Klein–Gordon levels of a spinless particle in the sech well, from both sides

In the continuum in three dimensions (ħ = c = 1, unit mass), (E − V)²ψ = (1 − ∇²)ψ with V = −0.4 sech(0.1r). Bound the lowest positive E for ℓ = 0, ℓ = 1 and ℓ = 2. Errors are relative to the binding energy 1 − E.

Bounds are rounded outwards (lower ones down, upper ones up). Errors come from the printed numbers.

In each sector, and for any φ(r), completing a square gives 1 − ∇² ≥ M = 1 + φ′ + (2ℓ + 2)φ/r − φ². A solution needs (E − V)² ≥ M somewhere, and V ≤ 0, so E ≥ inf L with L = V + √M. From above, a trial energy E < 1 is at or above the level once ⟨(E − V)²⟩ ≥ 1 + ⟨p²⟩ in some state, so any reduced radial function u gives E ≤ ⟨V⟩ + √(1 + ⟨p²⟩ − ⟨V²⟩ + ⟨V⟩²). From a simple start, and with coefficients from convex optimization, each step adds the term that does best and can be rounded and proved in interval arithmetic, with near ties going to the shorter formula. A few of the others, picked by rank, are compared with it, using unrounded and uncertified optima. The tables give L at a few radii, the lower bound's error, and the time to round and prove it. Errors are measured from the middle of a validated node count's interval.

Take ℓ = 0.
1. With φ = 0.2, M = 0.4/r + 0.96 and L ≥ 0.659, tightest at r ≈ 3.8.
2. Adding r/(400 + r²) removes 99.6% of the error. That gain would be 91% as large with r/√(100 + r²) and 36% with 1/(2 + r). With φ = 0.0001 + 23.876r/(400 + r²), M = 0.0002/r + 0.99999999 + 71.628/(400 + r²) − 0.0047752r/(400 + r²) − 617.815376r²/(400 + r²)² and L ≥ 0.68593, tightest at r ≈ 1.6 and 6.1.
3. Adding r/√(400 + r²) removes 33% of the error. That gain would be 65% as large with e^(−0.05r) and 2.8% with e^(−0.1r). With φ = 0.0008 + 22r/(400 + r²) + 0.0897r/√(400 + r²), M = 0.0016/r + 0.99999936 + 0.2691/√(400 + r²) − 0.00014352r/√(400 + r²) + 66/(400 + r²) − 0.0352r/(400 + r²) − 0.00804609r²/(400 + r²) − 4.0365r²/(400 + r²)^(3/2) − 528r²/(400 + r²)² and L ≥ 0.685966, tightest at r ≈ 2.7 and 7.3.
4. Adding r/√(100 + r²) removes 86% of the error. That gain would be 95% as large with r/(100 + r²) and 31% with e^(−0.5r). The constant drops out. With φ = 14r/(400 + r²) + 0.303r/√(400 + r²) + 0.09688r/√(100 + r²), φ′ + 2φ/r = 14(1200 + r²)/(400 + r²)² + 0.606(600 + r²)/(400 + r²)^(3/2) + 0.19376(150 + r²)/(100 + r²)^(3/2) and L ≥ 0.686029, tightest at r ≈ 3.7 and 8.3.
A node count gives 0.68603911 < E < 0.68603913.
step | L(1) | L(2.6) | L(4.6) | L(6.9) | L(10) | error | time
1 | 0.768 | 0.669 | 0.662 | 0.688 | 0.741 | 8.6% | 20 ms
2 | 0.68595 | 0.68595 | 0.68596 | 0.68596 | 0.68738 | 0.035% | 80 ms
3 | 0.686300 | 0.685968 | 0.686014 | 0.685972 | 0.686565 | 0.023% | 0.1 s
4 | 0.686050 | 0.686034 | 0.686032 | 0.686037 | 0.686083 | 0.0032% | 0.2 s
u = r e^(−0.29r) has ⟨p²⟩ = 0.0841, ⟨V⟩ ≈ −0.34567 and ⟨V²⟩ ≈ 0.12197, so the root is about 1.04001 and E ≤ 0.6944 (2.7%). u = r e^(−0.886√(r² + 225)) has ⟨p²⟩ ≈ 0.08103067, ⟨V⟩ ≈ −0.35312957 and ⟨V²⟩ ≈ 0.12585497, so the root is about 1.03917092 and E ≤ 0.6860414 (0.00073%). The Schrödinger level, near 0.68738 with its rest mass, is too high by about 0.43%.

Take ℓ = 1.
1. With φ = 0.3, M = 1.2/r + 0.91 and L ≥ 0.715, tightest at r ≈ 5.7.
2. Adding r/(400 + r²) removes 99% of the error. That gain would be 87% as large with r/√(100 + r²). With φ = 0.0003 + 23.5r/(400 + r²), M = 0.0012/r + 0.99999991 + 117.5/(400 + r²) − 0.0141r/(400 + r²) − 599.25r²/(400 + r²)² and L ≥ 0.73772, tightest at r ≈ 7.3.
3. Adding e^(−0.05r) removes 74% of the error. That gain would be 77% as large with r/√(400 + r²). With φ = 0.22 + 19.42r/(400 + r²) − 0.21975e^(−0.05r), M = 0.88/r + 0.9516 − 0.879e^(−0.05r)/r + 0.1076775e^(−0.05r) − 0.0482900625e^(−0.1r) + 97.1/(400 + r²) − 8.5448r/(400 + r²) + 8.53509r e^(−0.05r)/(400 + r²) − 415.9764r²/(400 + r²)² and L ≥ 0.737892, tightest at r ≈ 4.6 and 9.2.
A node count gives 0.73795262 < E < 0.73795264.
step | L(2) | L(4.3) | L(6.4) | L(8.9) | L(10) | error | time
1 | 0.837 | 0.725 | 0.718 | 0.741 | 0.756 | 8.8% | 20 ms
2 | 0.73777 | 0.73780 | 0.73774 | 0.73789 | 0.73834 | 0.089% | 90 ms
3 | 0.738312 | 0.737894 | 0.737928 | 0.737895 | 0.737914 | 0.023% | 0.2 s
u = r² e^(−0.36r) has ⟨p²⟩ = 81/625 = 0.1296, ⟨V⟩ ≈ −0.31676 and ⟨V²⟩ ≈ 0.10342, so the root is about 1.06138 and E ≤ 0.7447 (2.6%). u = r² e^(−0.867√(r² + 225)) has ⟨p²⟩ ≈ 0.12718811, ⟨V⟩ ≈ −0.32293960 and ⟨V²⟩ ≈ 0.10597282, so the root is about 1.06089833 and E ≤ 0.7379588 (0.0024%).

Take ℓ = 2.
1. With φ = 0.4, M = 2.4/r + 0.84 and L ≥ 0.768, tightest at r ≈ 7.5.
2. Adding r/(400 + r²) removes 98% of the error. That gain would be 84% as large with r e^(−0.05r). With φ = 0.0004 + 23.07r/(400 + r²), M = 0.0024/r + 0.99999984 + 161.49/(400 + r²) − 0.018456r/(400 + r²) − 578.3649r²/(400 + r²)² and L ≥ 0.78537, tightest at r ≈ 2.6 and 8.6.
3. Adding e^(−0.05r) removes 78% of the error. That gain would be 89% as large with r/√(400 + r²). With φ = 0.24 + 18.5r/(400 + r²) − 0.23743e^(−0.05r), M = 1.44/r + 0.9424 − 1.42458e^(−0.05r)/r + 0.1258379e^(−0.05r) − 0.0563730049e^(−0.1r) + 129.5/(400 + r²) − 8.88r/(400 + r²) + 8.78491r e^(−0.05r)/(400 + r²) − 379.25r²/(400 + r²)² and L ≥ 0.78567, tightest at r ≈ 5.6 and 11.
A node count gives 0.78575528 < E < 0.78575529.
step | L(3) | L(5.7) | L(8) | L(10) | L(11) | error | time
1 | 0.898 | 0.780 | 0.769 | 0.780 | 0.789 | 8.3% | 20 ms
2 | 0.78542 | 0.78553 | 0.78540 | 0.78553 | 0.78592 | 0.18% | 70 ms
3 | 0.786443 | 0.785671 | 0.785742 | 0.785693 | 0.785671 | 0.040% | 0.1 s
u = r³ e^(−0.41r) has ⟨p²⟩ = 0.1681, ⟨V⟩ ≈ −0.28829 and ⟨V²⟩ ≈ 0.08657, so the root is about 1.07919 and E ≤ 0.7909 (2.4%). u = r³ e^(−0.725√(r² + 144)) has ⟨p²⟩ ≈ 0.166472404, ⟨V⟩ ≈ −0.293273315 and ⟨V²⟩ ≈ 0.088157737, so the root is about 1.079038417 and E ≤ 0.7857652 (0.0046%).

Without the node counts, the best bounds above put the steps from one of these levels to the next between 0.051850 and 0.051930, and between 0.04771 and 0.04788.